The curvature of the energy in N for hard-core bosons on a ring of seven sites

The bonds ⟨ij⟩ are 1–2, 1–7, 2–3, 3–4, 4–5, 5–6, 6–7. N bosons, at most one to a site, have H = Σ [V nᵢnⱼ − t(bᵢ†bⱼ + bⱼ†bᵢ)]. With E(N) the lowest eigenvalue, is G = E(N + 1) + E(N − 1) − 2E(N) positive?
  N = 4; t = 1; V = −4

Bounds are rounded outwards (lower ones down, upper ones up). Percentages come from the rounded numbers as printed.

Take N = 3. No off-diagonal element is positive, so by Perron–Frobenius some ground state is nonnegative and has every symmetry. Up to the site permutations (1 2 3 4 5 6 7) and (1 2)(3 7)(4 6), the amplitudes (with their weights) are ψ₁ on 1110000 (7), ψ₂ on 1101000 (14), ψ₃ on 1100100 (7), ψ₄ on 1010100 (7). The weight w counts the configurations that share an amplitude. H is symmetric for the squared norm Σ wψ², and ⟨H⟩ = Σ wψ(Hψ)/Σ wψ². On the amplitudes, H acts as
  (Hψ)₁ = −8ψ₁ − 2ψ₂
  (Hψ)₂ = −ψ₁ − 5ψ₂ − ψ₃ − ψ₄
  (Hψ)₃ = −2ψ₂ − 4ψ₃ − 2ψ₄
  (Hψ)₄ = −2ψ₂ − 2ψ₃ − 2ψ₄
For any positive ψ, the lowest level is a weighted average of the entry-by-entry ratios Hψ/ψ, as the overlap of ψ with that nonnegative ground state shows. So the least ratio is a lower bound (Barta), while ⟨H⟩ is an upper bound. ψ = (31, 12, 8, 6) gives Hψ = (−272, −105, −68, −52), with ratios of about −8.77, −8.75, −8.5, −8.67. The least gives E(3) ≥ −272/31 ≥ −8.7742, and ⟨H⟩ = (−59024 − 17640 − 3808 − 2184)/(6727 + 2016 + 448 + 252) ≤ −8.7531.

Take N = 4. The amplitudes (with their weights) are ψ₁ on 1111000 (7), ψ₂ on 1110100 (14), ψ₃ on 1101100 (7), ψ₄ on 1101010 (7). Now
  (Hψ)₁ = −12ψ₁ − 2ψ₂
  (Hψ)₂ = −ψ₁ − 9ψ₂ − ψ₃ − ψ₄
  (Hψ)₃ = −2ψ₂ − 8ψ₃ − 2ψ₄
  (Hψ)₄ = −2ψ₂ − 2ψ₃ − 6ψ₄
ψ = (31, 12, 8, 6) gives Hψ = (−396, −153, −100, −76), with ratios of about −12.77, −12.75, −12.5, −12.67. The least gives E(4) ≥ −396/31 ≥ −12.7742, and ⟨H⟩ = (−85932 − 25704 − 5600 − 3192)/(6727 + 2016 + 448 + 252) ≤ −12.7531.

Take N = 5. The amplitudes (with their weights) are ψ₁ on 1111100 (7), ψ₂ on 1111010 (7), ψ₃ on 1110110 (7). Now
  (Hψ)₁ = −16ψ₁ − 2ψ₂
  (Hψ)₂ = −2ψ₁ − 12ψ₂ − 2ψ₃
  (Hψ)₃ = −2ψ₂ − 14ψ₃
ψ = (28, 15, 10) gives Hψ = (−478, −256, −170), with ratios of about −17.07, −17.07, −17. The least gives E(5) ≥ −239/14 ≥ −17.0715, and ⟨H⟩ = (−93688 − 26880 − 11900)/(5488 + 1575 + 700) ≤ −17.0640.

Hence G ≥ −17.0715 − 8.7742 − 2·(−12.7531) = −0.3395 and G ≤ −17.064 − 8.7531 − 2·(−12.7742) = −0.2687, a range of 23% of the uncertified numerical value −0.310. So G < 0, and N = 4 minimizes E − μN at no chemical potential μ.